Seven quantum particles joined as a network of 10 bonds: bounds from springs

Seven distinguishable particles of mass 1 move in the two-dimensional continuum at zero total momentum. They are bonded along 12, 13, 14, 23, 24, 26, 34, 36, 37, 56, and H = Σpᵢ²/2mᵢ + Σ_bonds v(r), with ħ = 1. Bound the ground-state energy E for v = −1/√r and v = r^(3/2).

Bounds are rounded outwards (lower ones down, upper ones up), and the constants in their formulas in the safe direction; error margins can move even an exact value by one in its last digit. Percentages come from the printed numbers.

If the kinetic energy is at least Σap², with each p conjugate to its bond, then E is at least the sum of the lowest levels e(a) of ap² + v. The naive split divides each particle's 1/2m equally among its bonds. Any springs kr²/2 on the bonds give a split that wastes nothing: if their ground state has ⟨r²⟩ = D on a bond, then a = kD²/2 and p = Σₗ⟨rₗ·r⟩pₗ/⟨r²⟩ (optimized Hall–Post). In the tables D, a and e are rounded down in turn, and sums count each bond of a row. For k = 1 the normal modes' z = ω² solve (z − 4)(z⁵ − 16z⁴ + 91z³ − 220z² + 215z − 70) = 0, and are 0.689, 1.08, 3.03, 4, 5.14, 6.06, so Σω = ΣD ≈ 10.34.
bonds | naive a | D | a
12, 24 | 1/6 + 1/8 = 7/24 | 0.963031 | 0.463714
13, 34 | 1/6 + 1/10 = 4/15 | 0.944336 | 0.445885
14 | 1/6 + 1/6 = 1/3 | 0.999999 | 0.499999
23 | 1/8 + 1/10 = 9/40 | 0.875251 | 0.383032
26 | 1/8 + 1/6 = 7/24 | 1.029095 | 0.529518
36 | 1/10 + 1/6 = 4/15 | 1.007495 | 0.507523
37 | 1/10 + 1/2 = 3/5 | 1.287958 | 0.829417
56 | 1/2 + 1/6 = 2/3 | 1.323402 | 0.875696

For v = −1/√r, scaling gives e(a) ≥ −0.645655/a^(1/3). The best springs obey k ∝ 1/D^(5/4), solved by iteration (0.06 s) and rounded.
bond | naive e | e at k = 1 | tuned k | D | a | e
12 (×2) | −0.9736 | −0.8342 | 0.88 | 1.0274 | 0.4644 | −0.8338
13 (×2) | −1.0032 | −0.8452 | 0.9 | 1.0113 | 0.4602 | −0.8363
14 | −0.9312 | −0.8135 | 0.83 | 1.0783 | 0.4825 | −0.8232
23 | −1.0616 | −0.8891 | 1 | 0.9292 | 0.4317 | −0.8543
26 | −0.9736 | −0.7981 | 0.74 | 1.1841 | 0.5187 | −0.8036
36 | −1.0032 | −0.8095 | 0.75 | 1.1673 | 0.5109 | −0.8077
37 | −0.7656 | −0.6872 | 0.38 | 2.0215 | 0.7764 | −0.7025
56 | −0.7391 | −0.6749 | 0.34 | 2.2054 | 0.8268 | −0.6880
Summing over bonds gives E ≥ −9.4279 (naive), −8.0311 (k = 1) and −8.0195 (tuned k). Parabolas α + 0.201 kr²/2 that touch v lie above it, so envelope theory gives Σα + Σω ≤ −9.7785 + 8.7229 × √0.201, and E ≤ −5.8677. A Gaussian with variances sD has ⟨H⟩ ≤ 2.1808/s − 9.8517/s^(1/4), so E ≤ −7.6945 at s = 0.85. Write it as exp(−ρ²/4s). Any function of this hyperradius ρ sees at most −0.72694∇² − 17.844/√ρ in 12 dimensions, the operator that reproduces those terms, so E ≤ −7.7568.
Thus −8.0195 ≤ E ≤ −7.7568. Relative to the best upper bound, the three splits fall short by 22%, 3.5% and 3.4%, and the envelope misses by 24%. Tuning the springs closes 4% of the gap left at k = 1.

For v = r^(3/2), scaling gives e(a) ≥ 1.88446 a^(3/7). The best springs obey k ∝ 1/D^(1/4), solved by iteration (0.06 s) and rounded.
bond | naive e | e at k = 1 | tuned k | D | a | e
12 (×2) | 1.111 | 1.355661 | 0.98 | 0.973159 | 0.464048 | 1.356080
13 (×2) | 1.069 | 1.333072 | 0.98 | 0.955294 | 0.447167 | 1.334714
14 | 1.176 | 1.400147 | 0.97 | 1.012739 | 0.497435 | 1.397065
23 | 0.994 | 1.249031 | 1 | 0.883420 | 0.390215 | 1.259016
26 | 1.111 | 1.434994 | 0.96 | 1.048850 | 0.528041 | 1.433277
36 | 1.069 | 1.409138 | 0.96 | 1.028082 | 0.507337 | 1.408917
37 | 1.513 | 1.739303 | 0.9 | 1.353199 | 0.824016 | 1.734440
56 | 1.583 | 1.780250 | 0.89 | 1.399182 | 0.871181 | 1.776311
Summing over bonds gives E ≥ 11.806 (naive), 14.390329 (k = 1) and 14.390614 (tuned k). Parabolas α + 1.65 kr²/2 that touch v lie above it, so envelope theory gives Σα + Σω ≤ 2.141 + 10.103 × √1.65, and E ≤ 15.119. A Gaussian with variances sD has ⟨H⟩ ≤ 2.52564/s + 16.0928 s^(3/4), so E ≤ 14.406 at s = 0.409. Functions of its hyperradius see at most −0.841880∇² + 2.53474 ρ^(3/2) in 12 dimensions, so E ≤ 14.402.
Thus 14.390614 ≤ E ≤ 14.402. Relative to the best upper bound, the three splits fall short by 18%, 0.081% and 0.079%, and the envelope misses by 5.0%. Tuning the springs closes 2% of the gap left at k = 1.